One electron on the bare nuclei of C₄H₆NP (SMILES Pc1ccc[nH]1)

The 12 nuclei of C₄H₆NP are fixed by this idealized Z-matrix, in bohr and degrees:
P1
C2 P1 3.45
C3 C2 2.6 P1 127
C4 C3 2.7 C2 107 P1 180
C5 C4 2.6 C3 107 C2 0
N6 C5 2.6 C4 108 C3 0
H7 P1 2.65 C2 99 C3 −20
H8 P1 2.65 C2 99 C3 −120
H9 C3 2.05 C2 127 P1 0
H10 C4 2.05 C3 127 C2 180
H11 C5 2.05 C4 131 C3 180
H12 N6 1.9 C2 125 P1 0
One nonrelativistic electron in ℝ³ has H = −½Δ − Σ Zᵢ/rᵢ in atomic units. We enclose the deepest levels of this ion, C₄H₆NP⁵¹⁺.

Bounds are rounded outwards (lower ones down, upper ones up). Percentages come from the printed numbers.

Near a nucleus Z, the other 11 attract by Φ + U₁ + U₂ + …, where the multipole Uₗ has the angular mean square (Mₗrˡ)²/(2l+1), so M₁ is the field. Its 1s level should be near e = −Z²/2 − Φ. Distances are shown rounded, but all sums use them unrounded.
P1: Φ = 6/3.45 + 6/5.43 + 6/7.64 + 6/7.55 + 7/5.34 + 2×1/2.65 + 1/6.01 + 1/9.54 + 1/9.34 + 1/5.76 ≈ 7.041, so e ≈ −119.541. The fields, 0.50 from C2, 0.25 from N6, 0.20 from C3, 0.14 from H7 and 7 more, combine to M₁ = 1.16; M₂ = 0.196 and M₃ = 0.071.

Cutting space into disjoint balls and their exterior, with Neumann conditions, lowers every level. For a nucleus alone in a ball of radius d, the slopes of hydrogen's regular s and p solutions at Zd give floors, in units of Z²: P (d = 1) has its first two levels above −0.501×225 and −0.126×225; N (d = 0.7) has no level under −0.508×49; C (d = 0.7) has no level under −0.522×36; H (d = 0.6) has no level under −2.557. In N6's ball the others attract by at most Σ Z/(distance − 0.7) ≈ 15/4.64 + 6/1.87 + 6/3.49 + 6/3.51 + 6/1.9 + 1/6.37 + 1/5.14 + 1/5.48 + 1/5.49 + 1/3.36 + 1/1.2, which rounds up to 14.9. The exterior's potential is harmonic, so it is lowest on some ball's surface. For each ball, here are that attraction, the floors under its first two levels, and the floor under the potential on its surface.
ball | others | first | second | surface
P1 | 9.1 | −121.9 | −37.5 | −24.1
C2 | 17.3 | −36.1 | – | −25.9
C3 | 14.8 | −33.6 | – | −23.4
C4 | 13.8 | −32.6 | – | −22.4
C5 | 14.2 | −33.0 | – | −22.8
N6 | 14.9 | −39.8 | – | −24.9
H12 (the worst H) | 14.9 | −17.5 | – | −16.6
So at most one level lies under ρ = −39.8, set by N6's first level, and the ground energy is at least −121.9, against −1352 for the united atom. The balls tried give no ρ a full hartree above the 1s levels of C and N, so those aren't enclosed.

With that count, Temple's lower bound lies about σ²/(−39.8 − e) under the energy of a trial function with variance σ². A plain 1s has σ² ≈ M₁²/Z² + 9M₂²/2Z⁴ + 45M₃²/Z⁶. The factor 1 + Σ Uₗ(1/(lZ²) + r/((l+1)Z)), over l ≤ L, cancels those multipoles and gains about 9M₁²/4Z⁴ + 15M₂²/2Z⁶ + 525M₃²/8Z⁸.
P1: σ² ≈ 1.16²/225 + 0.196²/11250 + 0.071²/253125 ≈ 0.0060, and with every remainder bounded it is at most 0.0060, costing 0.0060/79.7 = 7.5×10⁻⁵. Polarizing gains 6.0×10⁻⁵ + 2.5×10⁻⁸ + 1.3×10⁻¹⁰, and leaves σ² ≤ 3.8×10⁻⁶, 4.7×10⁻⁸, 2.6×10⁻⁸ for L = 1, 2, 3.

Temple's and Ritz's bounds take 0.1 s of interval arithmetic. The table has the level's enclosure without polarization, its widths before rounding as L grows, and the best enclosure.
level | near | L=0 | widths at L=1, 2, 3 | best | width/Φ
1 | P1 | [−119.541201, −119.541126] | 5×10⁻⁸, 6×10⁻¹⁰, 3×10⁻¹⁰ | [−119.541185635, −119.541185634] | 1×10⁻⁸%

To more digits P1's e is in [−119.5411264, −119.5411263], so level 1 lies between 5.92×10⁻⁵ and 5.94×10⁻⁵ below it. The balls' −121.9 was 2.0% too low.